Sobolev-type inequalities for a Coulomb-plus-quadratic potential on the half-line

(a) A particle on the half-line x > 0, with ψ(0) = 0, has H = −d²/dx² + V with V = 2x² − 2/x (ħ²/2m = 1). E₀ is its lowest energy. Bound E₀ from below by integrals over the classically allowed region.
(b) As in (a), with V = 2x² − 10/x.

Bounds are rounded outwards (lower ones down, upper ones up), and integrals are rounded up. Gaps and percentages come from the rounded numbers as printed.

(a) Writing ψ = xf(x) makes f a radial function in 3 dimensions, with ∇²f = f″ + 2f′/x and weight x².

On the line, a well −v binds with energy at most κ², where κ^(2p − 1) = Cₚ∫vᵖ, C₁ = 1/2, C₂ = 3/16 and C₃ = 5/36 (Keller's sharp form of Sobolev's inequality). In the variable ln x, H ≥ μ says that the well x²(μ − V) binds with κ ≤ 1/2. V increases, so for μ = V(R) it is enough that Cₚ∫x^(2p − 1)(μ − V)ᵖ dx over (0, R) is at most (1/2)^(2p − 1).

With x = Rs, μ − V = a(1 − s²) + b(1/s − 1), where a = 2R² and b = 2/R. Let Iₚ = ∫x^(2p − 1)(μ − V)ᵖ over (0, R).

I₁ = R²(a/4 + b/2) = R⁴/2 + R. At R = 0.75, with each term rounded up, that is at most 0.1583 + 0.75 = 0.9083, within the allowed 1, so E₀ ≥ 2·0.75² − 2/0.75 = −37/24 > −1.55.

I₂ = R⁴(a²/24 + ab/10 + b²/12) = R⁸/6 + 2R⁵/5 + R²/3. At R = 0.9, with each term rounded up, that is at most 0.0718 + 0.2362 + 0.27 = 0.578, within the allowed 2/3, so E₀ ≥ 2·0.9² − 2/0.9 = −271/450 > −0.61.

I₃ = R⁶(a³/120 + 11a²b/420 + 9ab²/280 + b³/60) = R¹²/15 + 22R⁹/105 + 9R⁶/35 + 2R³/15. At R = 0.8, with each term rounded up, that is at most 0.0046 + 0.0282 + 0.0675 + 0.0683 = 0.1686, within the allowed 9/40, so E₀ ≥ 2·0.8² − 2/0.8 = −61/50 = −1.22.

Upper bound. The mean energy of any trial state is at least E₀. The state f = e^(−a²x²/2) has ⟨xⁿ⁺²⟩/⟨xⁿ⟩ = (n + 3)/(2a²) and ⟨x⟩ = 2/(√π·a), and kinetic energy 3a²/2. So ⟨H⟩ = 3a²/2 + 3/a² − 4a/√π, which has a minimum near a = 1.43, and a = 3/2 gives E₀ ≤ 27/8 + 4/3 − 6/√π = 113/24 − 6/√π < 1.33.

A more flexible state does better. Take f = (1 + 8x/3)φ with φ = e^(−8x/3), so that f′/φ = −64x/9. Averaging over the normalized φ², ⟨xⁿ⁺¹⟩/⟨xⁿ⟩ = 3(n + 3)/16, so ⟨1/x⟩ = 8/3, ⟨x⟩ = 9/16, ⟨x²⟩ = 27/64, ⟨x³⟩ = 405/1024 and ⟨x⁴⟩ = 3645/8192. Then
  norm = ⟨64x²/9 + 16x/3 + 1⟩ = 3 + 3 + 1 = 7
  kinetic = ⟨4096x²/81⟩ = 64/3
  potential = ⟨128x⁴/9 + 32x³/3 + 2x² − 128x/9 − 32/3 − 2/x⟩ = 405/64 + 135/32 + 27/32 − 8 − 32/3 − 16/3 = −807/64
and E₀ ≤ (64/3 − 807/64)/7 = 1675/1344 < 1.25.

So −0.61 ≤ E₀ ≤ 1.25, a gap of 58% of the kinetic energy (3.21). Numerically (uncertified) E₀ ≈ 1.188. On the same scale the lower bounds −1.55, −0.61 and −1.22 miss it by 85%, 56% and 75%, and the upper bounds 1.33 and 1.25 by 4.4% and 1.9%.

(b) With x = Rs, μ − V = a(1 − s²) + b(1/s − 1), where a = 2R² and b = 10/R.

I₁ = R²(a/4 + b/2) = R⁴/2 + 5R. At R = 0.195, with each term rounded up, that is at most 0.0008 + 0.975 = 0.9758, within the allowed 1, so E₀ ≥ 2·0.195² − 10/0.195 > −51.21.

I₂ = R⁴(a²/24 + ab/10 + b²/12) = R⁸/6 + 2R⁵ + 25R²/3. At R = 0.275, with each term rounded up, that is at most 0.0001 + 0.0032 + 0.6303 = 0.6336, within the allowed 2/3, so E₀ ≥ 2·0.275² − 10/0.275 > −36.22.

I₃ = R⁶(a³/120 + 11a²b/420 + 9ab²/280 + b³/60) = R¹²/15 + 22R⁹/21 + 45R⁶/7 + 50R³/3. At R = 0.235, with each term rounded up, that is at most 0.0001 + 0.0001 + 0.0011 + 0.2163 = 0.2176, within the allowed 9/40, so E₀ ≥ 2·0.235² − 10/0.235 > −42.45.

Upper bound. The state f = e^(−ax) has ⟨xⁿ⁺¹⟩/⟨xⁿ⟩ = (n + 3)/(2a), and kinetic energy a². So ⟨H⟩ = a² + 6/a² − 10a, which has a minimum near a = 5.05, and a = 5 gives E₀ ≤ 25 + 6/25 − 50 = −619/25 = −24.76.

So −36.22 ≤ E₀ ≤ −24.76, a gap of 45% of the kinetic energy (25.5). Numerically (uncertified) E₀ ≈ −24.764. On the same scale the lower bounds −51.21, −36.22 and −42.45 miss it by 104%, 45% and 69%, and the upper by 0.016%.